Spin-1 Ising chain, with J₁, J₂, W, D and h

An infinite chain has spins S = 0 or ±1. The energy is the sum over i of w = J₁Sᵢ₋₁Sᵢ + J₂Sᵢ₋₂Sᵢ + WSᵢ₋₂Sᵢ₋₁Sᵢ + DSᵢ² − hSᵢ. Bound the least energy per site, E₀, over all sequences, for (J₁, J₂, W, D, h) = (6, 2, 1, 7, 12), (5, −4, 2, 3, 9) and (−5, 8, 1, 5, 15).

A sequence is a walk v → v′ on 9 states, the last two symbols, and w(x) is the cost of appending x. For any function u, u(v′) − u(v) telescopes, so E₀ ≥ min [w + u(v′) − u(v)] over all steps. Any cycle's mean cost is an upper bound, and the best u reaches the minimum mean cycle.

For (6, 2, 1, 7, 12), no step is cheaper than appending + to −−, so E₀ ≥ −6 − 2 + 1 + 7 − 12 = −12. Let fₖ(v) = min [w + fₖ₋₁(v′)], with f₀ = 0, be the least cost of k steps from v.

v | w(+) | w(0) | w(−) | f₁ | f₂ | f₃ | f₄
++ | 4 | 0 | 10 | 0 | −3 | −5 | −6
+0 | −3 | 0 | 17 | −3 | −5 | −6 | −8
+− | −10 | 0 | 24 | −10 | −12 | −13 | −15
0+ | 1 | 0 | 13 | 0 | −3 | −5 | −6
00 | −5 | 0 | 19 | −5 | −5 | −8 | −10
0− | −11 | 0 | 25 | −11 | −13 | −14 | −16
−+ | −2 | 0 | 16 | −2 | −3 | −5 | −7
−0 | −7 | 0 | 21 | −7 | −7 | −10 | −12
−− | −12 | 0 | 26 | −12 | −14 | −15 | −17

Cutting the walk into free pieces of k steps gives E₀ ≥ min fₖ/k = −12, −7, −5, −17/4. Karp's algorithm finds the cycle (+00), which gives E₀ ≤ −5/3, leaving gaps of 37%, 19%, 12%, 9.3%. Gaps are relative to the full range of the energy per site, from the minimum to the maximum mean cycle, 83/3. Take u = min [fₖ + (5/3)k] over k = 0 to 4. Then no excess Δ = w + u(v′) − u(v) + 5/3 is negative:

v | u | Δ(+) | Δ(0) | Δ(−)
++ | 0 | 17/3 | 0 | 3
+0 | −5/3 | 1/3 | 0 | 32/3
+− | −26/3 | 0 | 5 | 71/3
0+ | 0 | 8/3 | 0 | 6
00 | −10/3 | 0 | 5/3 | 43/3
0− | −29/3 | 0 | 6 | 77/3
−+ | −1/3 | 0 | 1/3 | 28/3
−0 | −16/3 | 0 | 11/3 | 55/3
−− | −32/3 | 0 | 7 | 83/3

Δ vanishes along 00 → 0+ → +0 → 00, which repeats (+00), so E₀ = (D − h)/3 = −5/3. No other cycle ties. A cheapest fault, …(+00) +0+00 (+00)…, pays 1/3 on +0 → 0+. Now vary J₂ alone. As E₀ is concave, certificates at the crossings and limits (not shown) prove the whole table.

a ground state | E₀ | range
(+−) | 1 + J₂ | J₂ ≤ −7
(+0) | (J₂ − 5)/2 | −7 ≤ J₂ ≤ 5/3
(+00) | −5/3 | 5/3 ≤ J₂ ≤ 5
(++−) | −J₂/3 | 5 ≤ J₂ ≤ 9
(++−0+0−) | (15 − 4J₂)/7 | 9 ≤ J₂ ≤ 34/3
(++−−) | 7 − J₂ | J₂ ≥ 34/3

For (5, −4, 2, 3, 9), no step is cheaper than appending + to +−, so E₀ ≥ −5 − 4 − 2 + 3 − 9 = −17.

v | w(+) | w(0) | w(−) | f₁ | f₂ | f₃ | f₄
++ | −3 | 0 | 9 | −3 | −10 | −13 | −20
+0 | −10 | 0 | 16 | −10 | −11 | −20 | −21
+− | −17 | 0 | 23 | −17 | −17 | −29 | −29
0+ | −1 | 0 | 7 | −1 | −10 | −11 | −22
00 | −6 | 0 | 12 | −6 | −7 | −16 | −17
0− | −11 | 0 | 17 | −11 | −11 | −23 | −23
−+ | 1 | 0 | 5 | 0 | −12 | −12 | −24
−0 | −2 | 0 | 8 | −2 | −6 | −12 | −16
−− | −5 | 0 | 11 | −5 | −5 | −17 | −17

So E₀ ≥ min fₖ/k = −17, −17/2, −29/3, −29/4. Karp's algorithm finds the cycle (+−), which gives E₀ ≤ −6, leaving gaps of 65%, 15%, 22%, 7.4%. Gaps are relative to the full range, 17. Take u = min [fₖ + 6k] over k = 0 to 4. Then no excess Δ = w + u(v′) − u(v) + 6 is negative:

v | u | Δ(+) | Δ(0) | Δ(−)
++ | 0 | 3 | 2 | 4
+0 | −4 | 0 | 10 | 21
+− | −11 | 0 | 17 | 40
0+ | 0 | 5 | 2 | 2
00 | 0 | 0 | 6 | 13
0− | −5 | 0 | 11 | 28
−+ | 0 | 7 | 2 | 0
−0 | 0 | 4 | 6 | 9
−− | 0 | 1 | 6 | 17

Δ vanishes along +− → −+ → +−, which repeats (+−), so E₀ = J₂ + D − J₁ = −6. No other cycle ties. A cheapest fault, …(+−) +0+− (+−)…, pays 2 on −+ → +0 and 2 on 0+ → +−, or 4 in all. Now vary h ≥ 0 alone.

a ground state | E₀ | range
(+−) | −6 | 0 ≤ h ≤ 11
(+0) | (−1 − h)/2 | 11 ≤ h ≤ 13
(+) | 6 − h | h ≥ 13

For (−5, 8, 1, 5, 15), no step is cheaper than appending + to −+, so E₀ ≥ −5 − 8 − 1 + 5 − 15 = −24.

v | w(+) | w(0) | w(−) | f₁ | f₂ | f₃ | f₄
++ | −6 | 0 | 16 | −6 | −12 | −18 | −25
+0 | −2 | 0 | 12 | −2 | −17 | −25 | −31
+− | 2 | 0 | 8 | 0 | −22 | −33 | −39
0+ | −15 | 0 | 25 | −15 | −21 | −27 | −33
00 | −10 | 0 | 20 | −10 | −25 | −31 | −37
0− | −5 | 0 | 15 | −5 | −29 | −35 | −41
−+ | −24 | 0 | 34 | −24 | −30 | −36 | −42
−0 | −18 | 0 | 28 | −18 | −33 | −39 | −45
−− | −12 | 0 | 22 | −12 | −36 | −42 | −48

So E₀ ≥ min fₖ/k = −24, −18, −14, −12. Karp's algorithm finds the cycle (++00), which gives E₀ ≤ −25/4, leaving gaps of 63%, 42%, 27%, 20%. Gaps are relative to the full range, 113/4. Take u = min [fₖ + (25/4)k] over k = 0 to 4. Then no excess Δ = w + u(v′) − u(v) + 25/4 is negative:

v | u | Δ(+) | Δ(0) | Δ(−)
++ | 0 | 1/4 | 0 | 8
+0 | −25/4 | 7/4 | 0 | 8
+− | −57/4 | 19/4 | 0 | 5
0+ | −35/4 | 0 | 35/4 | 103/4
00 | −25/2 | 0 | 25/4 | 89/4
0− | −33/2 | 0 | 9/4 | 57/4
−+ | −71/4 | 0 | 71/4 | 175/4
−0 | −41/2 | 0 | 57/4 | 153/4
−− | −47/2 | 0 | 37/4 | 113/4

Δ vanishes along 00 → 0+ → ++ → +0 → 00, which repeats (++00), so E₀ = (J₁ + 2D − 2h)/4 = −25/4. No other cycle ties. A cheapest fault, …(++00) +++00 (++00)…, pays 1/4 on ++ → ++. Now vary D alone.

a ground state | E₀ | range
(+) | D − 11 | D ≤ 9/2
(++00) | (2D − 35)/4 | 9/2 ≤ D ≤ 35/2
(0) | 0 | D ≥ 35/2